Barta bounds for the even (0,2) level of charges 1 and 1 in a plane at R = 10

An electron in ℝ² has H = −½Δ − 1/r_A − 1/r_B in atomic units, with A and B fixed 10 apart. With ξ = (r_A+r_B)/10 and η = (r_B−r_A)/10, the even (0,2) state is f(ξ)g(η), where f has no node and g has 2 nodes. We enclose its energy E without any integral.

Bounds are rounded outwards (lower ones down, upper ones up). Gaps come from the printed bounds.

For E = −(1/50)p², 2r_Ar_B(H−E) acts on fg as the sum of
X = −(ξ²−1)∂² − ξ∂ + p²(ξ²−1) − 20ξ and Y = −(1−η²)∂² + η∂ + p²(1−η²).
X's lowest eigenvalue α and Y's third β grow with p and cancel at this level, so α + β ≥ 0 at some p proves E ≥ −(1/50)p². Barta's inequality, applied between the nodes, keeps them within the ranges of Xf/f and Yg/g for trial functions with the right numbers of nodes. These ratios have poles unless Xf and Yg vanish at the nodes.

From below, take p = 4.35, t = (ξ−1)/(ξ+1) in [0,1), and f = (ξ+1)^(1.799) e^(−4.35ξ)h(t). Then Xf/f has the term (8.7×2.299 − 20)ξ ≥ 0.0013, and the rest is −16.5508 − 2.3369t − [t(1−t)²h″ + (0.5 − 15.802t − 2.098t²)h′]/h. Put h = exp(∫v dt) with v = 0.148. That makes the rest
−16.6248 − 0.0201t + 0.3543t² − 0.0219t³,
whose turning and end values are −16.6248 at t = 0, −16.6251 at 0.03 and −16.3125 at 1. Adding the ξ term's 0.0013, α ≥ −16.624.
Put g = (η+0.926)(η−0.926)exp(∫v dη) with v = ℓ + (η+0.926)(η−0.926)(−1.647η + 0.933η³), where ℓ ≈ 2.9251η has the least degree that makes Yg vanish at −0.926 and 0.926. Then Yg/g = 18.9225 − 18.9225η² − (1−η²)(4.3373 + 11.4714η² − 16.5621η⁴ + 14.0814η⁶ − 4.5661η⁸ + 0.8705η¹⁰) + η(4.3373η − 2.4470η³ + 0.933η⁵) − (−2.3324 − 18.2883η² + 10.32η⁴ − 3.732η⁶), the last bracket coming from differentiating the factor (η+0.926)(η−0.926). That is
16.9176 − 3.4309η² + 15.2665η⁴ − 25.9786η⁶ + 18.6476η⁸ − 5.4366η¹⁰ + 0.8705η¹²,
whose turning and end values are 16.9176 at η = 0, 16.6616 at ±0.43, 16.7835 at ±0.74, 16.7257 at ±0.91 and 16.8560 at ±1. So β ≥ 16.661, α + β ≥ 0.037, and E ≥ −(1/50)(4.35)² ≥ −0.3785. Here and below, coefficients are shown rounded, but each step and value uses the exact ones.

From above, take p = 4.3, and f = (ξ+1)^(1.825) e^(−4.3ξ)h(t). Then Xf/f has the term (8.6×2.325 − 20)ξ ≤ −0.005, and the rest is −16.6075 − 2.4181t − [t(1−t)²h″ + (0.5 − 15.55t − 2.15t²)h′]/h. Put h = exp(∫v dt) with v = 0.137. That makes the rest
−16.676 − 0.3065t + 0.3321t² − 0.0188t³,
whose turning and end values are −16.6760 at t = 0, −16.7487 at 0.48 and −16.6692 at 1. Adding the ξ term's −0.005, α ≤ −16.674.
Put g = (η+0.924)(η−0.924)exp(∫v dη) with v = ℓ + (η+0.924)(η−0.924)(−1.681η + 1.163η³), where ℓ ≈ 2.8338η has the least degree that makes Yg vanish at −0.924 and 0.924. Then Yg/g = 18.49 − 18.49η² − (1−η²)(4.2690 + 10.2023η² − 17.0150η⁴ + 17.0796η⁶ − 6.2196η⁸ + 1.3526η¹⁰) + η(4.2690η − 2.6739η³ + 1.163η⁵) − (−2.3425 − 18.0591η² + 11.376η⁴ − 4.652η⁶)
= 16.5636 − 2.0953η² + 13.1674η⁴ − 28.2796η⁶ + 23.2992η⁸ − 7.5722η¹⁰ + 1.3526η¹²,
whose turning and end values are 16.5636 at η = 0, 16.4575 at ±0.35, 16.5471 at ±0.62, 16.2413 at ±0.92 and 16.4357 at ±1. So β ≤ 16.564, α + β ≤ −0.11, and E ≤ −(1/50)(4.3)² ≤ −0.3698.

At p = 4.35, α's floor −16.624 becomes −18.89 without the coefficient 0.148. At p = 4.35, β's floor 16.661 becomes 9.92 with the node ±0.926 at ±0.876, −0.14 with the node ±0.926 at ±0.976, 14.87 without the coefficient −1.647 and 16.41 without the coefficient 0.933. Without (ξ+1)^(1.799), Xf/f would fall like −15.65ξ and give no bound.

Tuning p, the nodes and the polynomials in the two exponents, of the listed degrees in t and η, gives these bounds on E. It starts from a fit to the finite-difference results below. The slack is how far the floors lie under α and β at the true p.
degrees | lower | upper | gap/(−E) | slack under α, β | time
0, 2 | −0.460 | −0.346 | 30% | 2, 1 | 80 ms
0, 4 | −0.433 | −0.364 | 18% | 2, 0.2 | 0.1 s
1, 6 | −0.3771 | −0.3732 | 1.0% | 0.0006, 0.08 | 0.1 s
1, 8 | −0.3754 | −0.3742 | 0.32% | 0.0006, 0.01 | 0.1 s
2, 10 | −0.37508 | −0.37488 | 0.053% | 7×10⁻⁵, 0.004 | 0.2 s
3, 14 | −0.374981 | −0.374970 | 0.0029% | <10⁻⁶, 0.0002 | 0.2 s
4, 18 | −0.37497616 | −0.37497566 | 0.00013% | <10⁻⁶, 1×10⁻⁵ | 0.3 s

Finite differences, uncertified, give E ≈ −0.374976 and α = −β ≈ −16.65, with g vanishing at η ≈ ±0.925.